Boundary terms in a cluster bound for the ionic Hubbard model on a two-dimensional net with 14-rings and six sites per cell at n = 1

Spin-½ electrons move on an infinite two-dimensional lattice with sites A, B, C, D, E and F in each cell. Each cell's bonds, with the far end's cell offset in brackets, are of four types:
  α: A–C, C–E
  β: A–D, E–F
  γ: B–C
  δ: D–B(0,1), B–F(1,1)
Coordination numbers are 2 for A, D, E and F, and 3 for B and C.

  H = −Σ_bonds t T_ij + Σ_sites [(U/2) q_i² + ε q_i],

with T_ij = Σ_σ (c†_iσ c_jσ + h.c.) and q_i = n_i − 1. Here t = 1 and U = 4; ε = −2 on A, B and E; ε = 2 on C, D and F. There is n = 1 electron per site, and e is the ground-state energy per site.

Take the cluster A00 B00 C00 D00 E00 F11, with sites numbered 1 to 6 in that order. Sites are named by position, so B10 is site B of cell (1,0). Which equalities between the means of equivalent operators raise its lower bound on e most, starting from equal weights?

Bounds are rounded outwards (lower ones down, upper ones up). Gaps and percentages come from the printed numbers.

Averaging a ground state over the lattice's symmetries keeps its energy and gives equivalent terms equal means. The equivalent sites are A ~ E and D ~ F. So if a cluster operator h has the same total coefficient, for each type of term, as one cell of H − μ Σ q_i, then 6e = ⟨h⟩, which is at least the lowest level λ of h over all sectors of particle number and Sᶻ. Each bound has its own best μ, and a cluster's means refer to a mixture of the lowest states of h with the right density. The cluster has the bonds α 13 35, β 14, γ 23, δ 26. Equal weights give
  h = −(T_13 + T_23 + T_35) − 2(T_14 + T_26) + 2(q_1² + q_2² + q_3² + q_4² + q_5² + q_6²) − 2(q_1 + q_2 + q_5) + 2(q_3 + q_4 + q_6) − μ[(q_1 + q_2 + q_3 + q_4 + q_5 + q_6)],
and e ≥ −1.4157 at μ ≈ 0.00. The largest sector has 400 states. Some of the means that should agree are (uncertified)
  q_1² 0.462, q_5² 0.547;
  q_1 0.375, q_5 0.528;
  T_13 0.542, T_35 1.471.

Upper bounds come from trial states. Uncorrelated sites, filled at random so as to minimize just the on-site terms, have energy 0. A Hartree–Fock state with no appreciable local spins and about equal densities on equivalent sites gives e ≤ −0.9880. Separate strips holding 20/21 of the bonds, in matrix-product states of bond dimension 120, give e ≤ −1.0239. A gap is the distance from a lower bound to −1.0239, relative to the energy 1.0239 gained over the uncorrelated sites.

If operators O₁ and O₂ are equivalent in the lattice, a multiple of O₁ − O₂ may be added to h, and the best one forces ⟨O₁⟩ = ⟨O₂⟩. We write S_i for the spin at i, X_ij = Σ_σ (c†_iσ c_jσ + h.c.)(n_i,−σ − ½), Y_ij = Σ_σ (c†_iσ c_jσ + h.c.)(n_i,−σ − n_j,−σ)² and S_ij = ½ c†_i σ c_j + h.c. (σ being the Pauli matrices). For the five types of operator whose means disagree most, among simple ones on up to three orbitals, imposing just the most violated relation gives
  Y_35 − Y_13, with mean 1.029: e ≥ −1.3477;
  T_35 − T_13, with mean 0.929: e ≥ −1.3605;
  X_53 − X_13, with mean 0.442: e ≥ −1.3475;
  q_2² T_35 − q_2² T_13, with mean 0.431: e ≥ −1.3763;
  q_2 T_35 − q_2 T_13, with mean 0.360: e ≥ −1.3864.
Each step below makes such trials and keeps the best, reoptimizing all coefficients. An arrow is a translation, and ~ another symmetry.
step | O₁ | O₂ | their sites | ⟨O₁⟩, ⟨O₂⟩ before | both after | lower bound | its rise as a share of the starting gap
1 | X_53 | X_13 | E00 C00 ~ A00 C00 | 0.557, 0.115 | 0.276 | −1.3475 | 17%
2 | Y_35 | Y_13 | C00 E00 ~ A00 C00 | 1.339, 0.548 | 0.852 | −1.3202 | 7.0%
3 | q_5 T_13 | q_1 T_35 | E00 A00 C00 ~ A00 C00 E00 | 0.782, 0.413 | 0.478 | −1.3120 | 2.1%
4 | q_1² T_35 | q_5² T_13 | A00 C00 E00 ~ E00 A00 C00 | 0.550, 0.504 | 0.533 | −1.3081 | 1.0%
5 | q_5 | q_1 | E00 ~ A00 | 0.482, 0.442 | 0.445 | −1.3070 | 0.3%
6 | S_1·S_3 | S_3·S_5 | A00 C00 ~ C00 E00 | −0.164, −0.195 | −0.177 | −1.3051 | 0.5%
7 | q_6 | q_4 | F11 ~ D00 | −0.406, −0.448 | −0.425 | −1.3046 | 0.1%
8 | S_1·S_25 | S_5·S_12 | A00 B00 E00 ~ E00 A00 B00 | 0.018, −0.001 | 0.008 | −1.3039 | 0.2%
9 | q_6² | q_4² | F11 ~ D00 | 0.489, 0.475 | 0.483 | −1.3034 | 0.1%
10 | X_25 | X_21 | B00 E00 ~ B00 A00 | 0.010, −0.010 | −0.002 | −1.3032 | 0.1%
11 | q_1² | q_5² | A00 ~ E00 | 0.503, 0.496 | 0.503 | −1.3029 | 0.1%
12 | T_35 | T_13 | C00 E00 ~ A00 C00 | 1.083, 1.069 | 1.084 | −1.3024 | 0.1%
13 | X_31 | X_35 | C00 A00 ~ C00 E00 | −0.318, −0.329 | −0.325 | −1.3023 | 0.03%
14 | X_51 | X_15 | E00 A00 ~ A00 E00 | 0.020, 0.013 | 0.014 | −1.3021 | 0.1%
15 | q_5 T_23 | q_1 T_23 | E00 B00 C00 ~ A00 B00 C00 | 0.295, 0.284 | 0.287 | −1.3020 | 0.03%

Steps 1, 2, 3, 4, 6, 8, 10, 13, 14 and 15 bring in operators that h did not contain. Rounded to three decimals, the final certificate, at μ = 0.563, adds to h
  0.061(X_53 − X_13) + 0.213(Y_35 − Y_13) + 0.297(q_5 T_13 − q_1 T_35) + 0.236(q_1² T_35 − q_5² T_13) + 1.979(q_5 − q_1) + 0.533(S_1·S_3 − S_3·S_5) + 0.434(q_6 − q_4) + 0.396(S_1·S_25 − S_5·S_12) + 0.405(q_6² − q_4²) + 0.181(X_25 − X_21) + 1.519(q_1² − q_5²) + 0.485(T_35 − T_13) + 0.185(X_31 − X_35) + 0.272(X_51 − X_15) + 0.069(q_5 T_23 − q_1 T_23).
With 0, 1, 2, … electrons the lowest levels are about 15.38, 6.33, 0.46, −4.26, −7.27, −7.811, −7.812, −7.813, −6.54, −4.44, −0.83, 3.52, 8.62. The proved minimum gives e ≥ −7.8126/6 = −1.3021. A separate certificate, not shown, has less rounded coefficients, and its own minimum over all particle numbers gives −1.3020.

Optimizing the weights of H's terms imposes 5 relations and gives −1.3065. Whole families, with P_ij = c†_i↑ c†_i↓ c_j↓ c_j↑ + h.c. and R_kij = c†_k↑ c†_k↓ (c_i↓ c_j↑ + c_j↓ c_i↑) + h.c., add to that:
family | more relations | lower bound | share of that gap closed
+ X_ij | 5 | −1.3037 | 1.0%
+ S_i·S_j | 2 | −1.3039 | 0.9%
+ q_k² S_i·S_j | 5 | −1.3040 | 0.9%
+ q_k S_i·S_j | 5 | −1.3043 | 0.8%
+ P_ij | 2 | −1.3048 | 0.6%
+ q_i q_j² | 5 | −1.3053 | 0.4%
+ Y_ij | 2 | −1.3054 | 0.4%
+ q_k² T_ij | 5 | −1.3055 | 0.4%
+ q_i² q_j² | 2 | −1.3057 | 0.3%
+ S_k·S_ij | 5 | −1.3060 | 0.2%
+ q_k T_ij | 5 | −1.3062 | 0.1%
+ R_kij | 5 | −1.3063 | 0.1%
+ the families on up to two orbitals together | 21 | −1.3023 | 1.5%
+ the families on up to three orbitals together | 52 | −1.3016 | 1.7%
The first eight families' largest mismatches at the optimized weights are X_53 0.420 against X_13 0.313; S_1·S_3 −0.166 against S_3·S_5 −0.217; q_5² S_1·S_3 −0.076 against q_1² S_3·S_5 −0.100; q_5 S_1·S_3 −0.065 against q_1 S_3·S_5 −0.089; P_13 0.088 against P_35 0.040; q_5 q_3² 0.311 against q_1 q_3² 0.287; Y_35 0.909 against Y_13 0.860; q_3² T_25 0.067 against q_3² T_12 0.045.
The families q_i q_j, T_ij and q_k q_i q_j, with four relations in all, gain next to nothing alone and have no row. The last row took 3 s from a warm start, and the 15 chosen relations reach 99.6% of its gain over their starting point.

The gap 0.2777 of the best bound splits among the terms of H by the difference of their uncertified means:
term | coefficient per site | mean in the bound | in the best trial state | part of the gap
q_i² on A and E | 2/3 | 0.5032 | 0.5596 | 0.0376
q_i on A and E | −2/3 | 0.4477 | 0.5229 | −0.0501
q_i² on B | 1/3 | 0.4662 | 0.5553 | 0.0297
q_i on B | −1/3 | 0.3875 | 0.4995 | −0.0373
q_i² on C | 1/3 | 0.4933 | 0.5646 | 0.0238
q_i on C | 1/3 | −0.4280 | −0.5155 | −0.0292
q_i² on D and F | 2/3 | 0.4846 | 0.5548 | 0.0468
q_i on D and F | 2/3 | −0.4275 | −0.5149 | −0.0583
T_ij on α bonds | −1/3 | 1.0840 | 0.8089 | 0.0917
T_ij on β bonds | −1/3 | 1.2648 | 1.2063 | 0.0195
T_ij on γ bonds | −1/6 | 0.5702 | 0.8210 | −0.0418
T_ij on δ bonds | −1/3 | 1.6398 | 0.9043 | 0.2452
These approximate parts add up to 0.2776.

Result: −1.3016 ≤ e ≤ −1.0239, a gap of 27%. The lower bound comes from adding the families on up to three orbitals together, by a separate certificate that is not shown. The best mean-field energy found, −0.9880, is too high by 0.0359 to 0.3136.